Closed-walk bounds for the Γ-matrix Kitaev model on the ruby lattice, K = (1, 1)

Spins 3/2, each with five anticommuting Hermitian matrices Γ that square to 1, sit on the infinite ruby lattice (3.4.6.4). Its 2D cell has six sites (A1 to A6), and A4(0,1) is A4 shifted by (0,1) cells. Each cell's twelve bonds form two symmetry classes:
class 1, K₁ = 1: A1–A3, A1–A6, A2–A4, A2–A5, A3–A6, A4–A5 (making triangles)
class 2, K₂ = 1: A1–A2, A1–A4(0,1), A2–A3(−1,0), A3–A5(0,1), A4–A6(−1,0), A5–A6 (making hexagons)
A site uses a different Γ for each of its bonds in H = Σ K ΓᵢΓⱼ. Bound the ground-state energy per site, e, without assuming a flux sector.

Bounds are rounded outwards (lower ones down, upper ones up), and any percentage after “over” down. Gaps come from the printed bounds.

Kitaev's mapping turns H into free Majorana fermions with conserved bond signs uᵢⱼ = −uⱼᵢ = ±1. For the best signs, e = −⟨|ε|⟩/2, averaged over the eigenvalues ε of Mᵢⱼ = iKuᵢⱼ. Row sums show |ε| ≤ 4. The moments μₙ = ⟨εⁿ⟩ count closed walks, and odd loops cancel against their reverses. Let w₁, w₂, w₃ be the mean product of iu around these loops, from −1 (π flux) to 1:
w₁: A1–A2–A5–A6, three squares a cell
w₂: A1–A2–A4–A5–A6–A3, three hexagons a cell
w₃: A1–A2–A3(−1,0)–A5(−1,1)–A6(−1,1)–A4(0,1), one hexagon a cell
With ΣK² = 4 at A1,
  μ₂ = 4
  μ₄ = 28 + 4w₁
  μ₆ = 230 + 72w₁ + 6w₂ + 2w₃
  μ₈ = 2048 + 992w₁ + 128w₂ + 48w₃ + 80v
where −1 ≤ v ≤ 1 averages the 24 further loops a cell that 8 steps can trace.

Cauchy–Schwarz gives e ≥ −√μ₂/2 ≥ −1.0000. An even polynomial that touches t = |ε| from above at 3/2 and 5/2 uses more:
  17775 + 15244t² − 1328t⁴ + 64t⁶ − 30720t = (2t − 3)²(2t − 5)²(79 + 32t + 4t²) ≥ 0.
Averaging gives 30720⟨|ε|⟩ ≤ 56287 − 704w₁ + 384w₂ + 128w₃, which is at most 57503, at w₁ = −1, w₂ = 1 and w₃ = 1. So e ≥ −57503/61440 > −0.9360.

For a trial sector, take u = 1 along each bond as listed, but −1 on A1–A3 and A2–A3(−1,0), repeated in every cell. Then w₁ = −1, w₂ = 1 and w₃ = 1, and this sector has μ₄ = 24 and μ₆ = 166. Hölder's inequality gives e ≤ −√(μ₂³/μ₄)/2 ≤ −0.8164, and polynomials under |ε| of degree 8, 12 and 60 give −0.8949, −0.9129 and −0.9226. An uncertified band sum is −0.9226.

Any even polynomial above |ε| on [0, 4] bounds e from below once every loop is given its worst flux. A linear program picks one of each degree, and Sturm's theorem checks it. An entry keeps the bound of an earlier polynomial, of the same or a lower degree, where that is higher. The last two columns describe the uncertified optimum, and like the gap they use the loop relations.
degree | loop types | e ≥ | with loop relations | relative gap to −0.9226 | touches at t | w₁, w₂, w₃
2 | 0 | −1.0000 | −1.0000 | 8.4% | 2.0 | –
4 | 1 | −0.9701 | −0.9701 | 5.1% | 1.8, 4.0 | −1
6 | 3 | −0.9328 | −0.9328 | 1.1% | 1.2, 2.7 | −1, 1, 1
8 | 6 | −0.9328 | −0.9308 | 0.89% | 1.2, 2.6, 4.0 | −1, 1, 1
10 | 17 | −0.9304 | −0.9250 | 0.26% | 1.0, 2.1, 2.8 | −0.97, 1, 1
12 | 67 | −0.9304 | −0.9242 | 0.17% | 0.9, 1.8, 2.8, 4.0 | −1, 1, 1
14 | 241 | −0.9304 | −0.9236 | 0.11% | 0.8, 1.8, 2.7, 2.9 | −1.00, 1, 1
The 9978 loop relations at degree 14 are among the linear inequalities that follow when two loops' signs fix that of a third.

The best lower bound is the table's entry for degree 14 with loop relations, from a separate polynomial that isn't printed. So −0.9236 ≤ e ≤ −0.9226. At degree 14 with the loop relations, w₁ ≥ −0.95 would force e ≥ −0.9224, so over 97% of those squares have π flux; and w₂ ≤ 0.91 would force e ≥ −0.9224, so over 95% of those hexagons have zero flux; and w₃ ≤ 0.79 would force e ≥ −0.9224, so over 89% of those hexagons have zero flux.